The order of 3 forms of C₅H₆BN, by two-sided energy bounds

A. 2-Borylpyridine, C₅H₆BN, is the planar ring N–C(BH₂)–CH–CH–CH–CH, numbered 1 to 6 in that order, with B7 on C2. The ring atoms lie on a circle in the yz plane, with z pointing from its centre to N1 and numbers increasing from +z towards +y, and outside bonds are radial (120° angles within substituents). It has N1–C2 = 1.36, C2–C3 = 1.41, C3–C4 = 1.40, C4–C5 = 1.39, C5–C6 = 1.41, C6–N1 = 1.32, C2–B7 = 1.55, B–H = 1.19 and C–H = 1.09 Å. Its state is the lowest ¹A′ in Cs, from π₁² π₂² π₃².
B. 3-Borylpyridine, C₅H₆BN, is the planar ring N–CH–C(BH₂)–CH–CH–CH, numbered 1 to 6 in that order, with B7 on C3. The ring atoms lie on a circle in the yz plane, with z pointing from its centre to N1 and numbers increasing from +z towards +y, and outside bonds are radial (120° angles within substituents). It has N1–C2 = 1.33, C2–C3 = 1.42, C3–C4 = 1.41, C4–C5 = 1.39, C5–C6 = 1.40, C6–N1 = 1.33, C3–B7 = 1.55, C–H = 1.09 and B–H = 1.19 Å. Its state is the lowest ¹A′ in Cs, from π₁² π₂² π₃².
C. 4-Borylpyridine, C₅H₆BN, is the planar ring N–CH–CH–C(BH₂)–CH–CH, numbered 1 to 6 in that order, with B7 on C4. The ring atoms lie on a circle in the yz plane, with z pointing from its centre to N1 and numbers increasing from +z towards +y, and outside bonds are radial (120° angles within substituents). Its bonds, and their symmetric copies, are N1–C2 = 1.33, C2–C3 = 1.40, C3–C4 = 1.41, C4–B7 = 1.55, C–H = 1.09 and B–H = 1.19 Å. Its state is the lowest ¹A₁ in C₂v, from π₁² π₂² π₃².

At each geometry Ĥ is the Coulomb Hamiltonian of 6 π electrons (42 more are frozen) in 7 orbitals: the highest occupied π orbitals of restricted Hartree–Fock in cc-pVDZ, and the virtual combinations that complete the STO-3G π space by largest overlap. Its rounded integrals define a finite-basis problem, not the continuum one. Bound the energy differences, in mEh, from k Lanczos steps on each Hartree–Fock (HF) determinant. Bounds are rounded outwards. Widths are taken from the printed bounds; other table entries, intermediate steps and diagnostics use unrounded values.

As exceptions, Ritz differences, bounds on differences and percentages based on them come from bounds that are already rounded. The percentage after “at least” is rounded down.

Count each spectrum from its own HF energy (−271.965 Eh for A), so that the first Lanczos element is a₁ = 0. Later diagonal elements are a_k, and off-diagonal ones b_k. β is the second level rounded down, proved by an untimed Cholesky factorization of the whole matrix with its lowest state lifted. Percentages are the largest uncertified weights of excitations.
form | HF energy | states | second level | β | largest part of b₁² | b₁ | a₂ | b₂
A | 0 | 490 | 24% π₂ → π₄ | 162 | 10% π₂ π₃ → π₄ π₅ | 234.03 | 857.22 | 397.34
B | −5.10348 | 490 | 26% π₂ → π₄ | 164 | 9.6% π₂² → π₅² | 231.14 | 873.70 | 398.27
C | −1.30796 | 260 | 85% π₂ → π₄ | 265 | 12% π₃² → π₅² | 233.74 | 860.76 | 399.52

The lowest Ritz value U is an upper bound, and Temple's U − σ²/(β − U) a lower one. Lehmann's, the best from the same moments, is the lowest level after adding the diagonal element that makes β an eigenvalue. Take k = 2. For B, U = 873.70/2 − √(873.70²/4 + 231.14²) ≈ −57.38, with the residual σ = 398.27×57.38/√(231.14² + 57.38²) = 95.96, so Temple gives −57.38 − 95.96²/221.38 ≈ −99.0. Lehmann's extra element is 164 + 398.27²/(873.70 − 164 + 231.14²/164) = 317.2, which gives −92.4. For C, U = 860.76/2 − √(860.76²/4 + 233.74²) ≈ −59.38, with the residual σ = 399.52×59.38/√(233.74² + 59.38²) = 98.37, so Temple gives −59.38 − 98.37²/324.38 ≈ −89.3. Lehmann's extra element is 265 + 399.52²/(860.76 − 265 + 233.74²/265) = 464.0, which gives −83.7.

To enclose the difference between C and B (uncertified, 1.569), start from that of the HF energies, add a bound on the first one's correlation energy, and subtract the opposite bound on the second's. The correlation energies shown use Lehmann's bound:
k | ms | correlation, B | correlation, C | Ritz difference (no bound) | Temple | Lehmann | width/difference
1 | 0.4 | [−325.8, 0] | [−206.2, 0] | 3.8 | [−202.5, 329.6] | [−202.5, 329.6] | 340
2 | 0.5 | [−92.4, −57.3] | [−83.7, −59.3] | 1.8 | [−28.3, 43.5] | [−22.7, 36.9] | 38
3 | 0.7 | [−74.0, −65.4] | [−73.5, −67.8] | 1.40 | [−7.5, 14.0] | [−4.4, 10.0] | 9.2
4 | 0.8 | [−69.4, −67.4] | [−71.0, −69.8] | 1.40 | [−0.5, 4.3] | [0.1, 3.4] | 2.1
6 | 1 | [−68.11, −67.98] | [−70.287, −70.246] | 1.53 | [1.473, 1.740] | [1.488, 1.660] | 0.11
8 | 1 | [−68.045, −68.028] | [−70.264, −70.260] | 1.56 | [1.558, 1.596] | [1.559, 1.581] | 0.014
10 | 2 | [−68.037, −68.034] | [−70.262, −70.261] | 1.57 | [1.567, 1.573] | [1.567, 1.572] | 0.0032

Against the uncertified −68.04 and −70.26, the printed upper bounds at k = 4 are off by 0.64 and 0.46, which cancel to 0.18 in their difference. In the enclosure they add, along with Lehmann's 1.36 and 0.74, to 3.2 before its own rounding. The first row to prove that C lies above B is k = 4. Correlation within this space lowers the difference by at least 58%.

form | largest weights (uncertified) | correlation, k = 10 | above B | kJ/mol | CCSD(T), kJ/mol
A | 90% RHF and 1.0% π₂ π₃ → π₄ π₅ | [−70.447, −70.445] | [2.690, 2.696] | [7.06, 7.08] | 9.2
B | 91% RHF and 1.0% π₂ π₃ → π₄ π₅ | [−68.037, −68.034] | 0 | 0 | 0
C | 90% RHF and 1.8% π₂ π₃ → π₄ π₅ | [−70.262, −70.261] | [1.567, 1.572] | [4.11, 4.13] | 5.5

The last column, uncertified, correlates the valence electrons in all of cc-pVDZ. It puts C 33% above the middle of its interval, an effect of the small space that the bounds do not cover.